Ground-space overlaps and the gap of a 5-state chain with a matrix-product ground state

On an infinite chain with the states |0⟩, |1⟩, |2⟩, |3⟩, |4⟩, Ω has amplitudes ⋯A(s₁)A(s₂)⋯, where
A(0) = [[0,1,0], [0,0,−2], [2,0,0]]
A(1) = [[0,0,0], [0,0,0], [0,0,1]]
A(2) = [[2,0,0], [0,2,0], [0,0,1]]
A(3) = [[0,2,0], [0,0,2], [1,0,0]]
A(4) = [[0,0,0], [1,0,0], [0,1,0]]
In H = Σhᵢ, each h projects 2 adjacent sites on the kernel of their density matrix in Ω. Bound the bulk gap Δ.

All bounds are rounded outwards (lower ones down, upper ones up). Percentages come from the printed bounds.

The entries of A(s₁)A(s₂) give the 2-site states that occur in Ω:
(1,1): |04⟩ + 4|22⟩ + 2|34⟩
(1,2): 2|02⟩ + 2|20⟩ + 4|23⟩ + 4|32⟩
(1,3): −2|00⟩ + 2|03⟩ − 4|30⟩ + 4|33⟩
(2,1): −4|00⟩ − 2|03⟩ + 2|24⟩ + 4|30⟩ + 2|33⟩ + 2|42⟩
(2,2): −2|04⟩ + 4|22⟩ + 2|34⟩ + |40⟩ + 2|43⟩
(2,3): −2|01⟩ − 2|02⟩ − 4|20⟩ + 4|23⟩ + 2|31⟩ + 2|32⟩
(3,1): 4|02⟩ + 2|10⟩ + |13⟩ + 2|20⟩ + |23⟩ + 2|32⟩ + |44⟩
(3,2): 2|00⟩ + 4|03⟩ + |14⟩ + |24⟩ + |30⟩ + 2|33⟩ + 2|42⟩
(3,3): |11⟩ + |12⟩ + |21⟩ + |22⟩ − 2|40⟩ + 2|43⟩
They span 9 of 25 dimensions. Products of length 2 span all 3×3 matrices and 3 sites have exactly 9 zero-energy states. So on any longer stretch those differ only by their end indices, and Ω is the infinite chain's only one.

Lower bounds. Let εₘ be the least nonzero level of m consecutive terms with open ends. Terms more than 1 apart commute, so their products are ≥ 0, and ‖h‖ ≤ 1. Squaring the block and adding its translates, as Knabe did, then gives Δ ≥ (mεₘ − 1)/(m − 1), which no length below makes positive. A semidefinite program also looks for a γ for which H² − γH splits into positive m-term pieces and positive distant products, so Δ ≥ γ.
m | largest matrix | εₘ ≥ | unknowns in the program | γ | seconds
2 | 42 | 0.0677 | 47 | fails (≈ −0.67) | 0.07
3 | 209 | 0.0628 | 2301 | fails (≈ −0.020) | 6

The transfer map E(X) = ΣA(s)XA(s)ᵀ is [[4,5,0], [1,4,8], [5,1,2]] on X₁₁,X₂₂,X₃₃ and [[4,2,0], [1,2,−2], [4,0,2]] on X₁₂,X₂₃,X₃₁ (likewise transposed). From (x − 10)(x² + 19)(x³ − 8x² + 18x + 4)² = 0 its top eigenvalue is λ = 10, with left eigenvector L = diag(1, 1, 1) and right R = diag(40, 48, 31). The next in modulus is 4.43e^(±0.12πi), so the correlation length is 1.23.

Inner products of n-site ground states are entries of Eⁿ, here block by block:
E²: [[21,40,40], [48,29,48], [31,31,12]]; [[18,12,−4], [−2,6,−8], [24,8,4]]
E³: [[324,305,400], [461,404,328], [215,291,272]]; [[68,60,−32], [−34,8,−28], [120,64,−8]]
They fix δ = ‖G_XY G_YZ − G_XYZ‖, where G projects on the zero-energy states of adjacent stretches X, Y, Z. Following Fannes, Nachtergaele and Werner, cover the chain by blocks XY of m terms, s = |X| = |Z| sites apart. Each is at least εₘ(1 − G), and those projectors add up to an operator with gap at least 1 − 2δ. Averaging over the s placements gives Δ ≥ (s/m)εₘ(1 − 2δ):
2+1+2 sites: δ ≤ 0.789, no bound
2+2+2 sites: δ ≤ 0.458, Δ ≥ (2/3)·0.0628·0.084 ≥ 0.00351
Nachtergaele's martingale method instead sorts an excitation by the leftmost site Z at which it leaves the ground space. If YZ has n sites and m terms, X is infinite and δ√n < 1, then Δ ≥ εₘ(1 − δ√n)²/m:
∞+2+1 sites: δ ≤ 0.445, δ√3 ≤ 0.771, Δ ≥ 0.0677·0.229²/2 ≥ 0.00177
∞+3+1 sites: δ ≤ 0.223, δ√4 ≤ 0.446, Δ ≥ 0.0628·0.554²/3 ≥ 0.00642

One site has density matrix [[332,0,0,52,0], [0,31,31,0,0], [0,31,383,0,0], [52,0,0,356,0], [0,0,0,0,88]]/1190. A single mode Σₓe^(ikx)(Oₓ − ⟨O⟩)Ω is orthogonal to Ω, so Δ is at most its energy f/S, where f and S are the Fourier sums over all x of ⟨O₀†HOₓ⟩ and of the connected Cₓ = ⟨O₀†Oₓ⟩. Cₓ and S come from unrounded values. The 9 best distinct bounds from the |s⟩⟨t|, with k the best multiple of π/2 or π/3 for each O:
O | ⟨O⟩ | C₀, C₁, C₂ | f | k | S | Δ ≤
|0⟩⟨1| | 0 | 31/1190, 0, 0 | 0.016056 − 0.0036903 cos k | π/3 | 0.027600 | 0.515
|0⟩⟨2| | 0 | 383/1190, 38/595, 83/2975 | 0.2355 − 0.001975 cos k | 0 | 0.5340 | 0.438
|0⟩⟨3| | 26/595 | 0.297, −0.0335, −0.0192 | 0.2246 − 0.08323 cos k | π/2 | 0.3446 | 0.652
|2⟩⟨0| | 0 | 166/595, 38/595, 83/2975 | 0.252 + 0.0288 cos k | 0 | 167/340 | 0.572
|2⟩⟨2| | 0.322 | 0.218, 0.0173, −0.00142 | 0.2380 − 0.07483 cos k | 0 | 0.2450 | 0.666
|2⟩⟨3| | 0 | 178/595, 274/2975, 128/2975 | 0.235 − 0.0117 cos k | 0 | 0.607 | 0.368
|2⟩⟨4| | 0 | 44/595, 64/2975, 0.0109 | 0.0631 − 0.00619 cos k | 0 | 16/105 | 0.374
|3⟩⟨2| | 0 | 383/1190, 274/2975, 128/2975 | 0.2567 − 0.02411 cos k | 0 | 599/952 | 0.370
|3⟩⟨4| | 0 | 44/595, 48/2975, 58/14875 | 0.0715 + 0.00339 cos k | 0 | 208/1785 | 0.643
Optimizing a plane wave of one tensor that replaces the A's on 1, 2, 3 sites (36, 180, 900 parameters, 8 s) gives Δ ≤ 0.0903, 0.0726, 0.0694 at k = 0.

So 0.00642 ≤ Δ ≤ 0.0694, a width of 91% of the upper bound. Overlapping blocks reach 5.1% of the upper bound, and the martingale method 9.3%.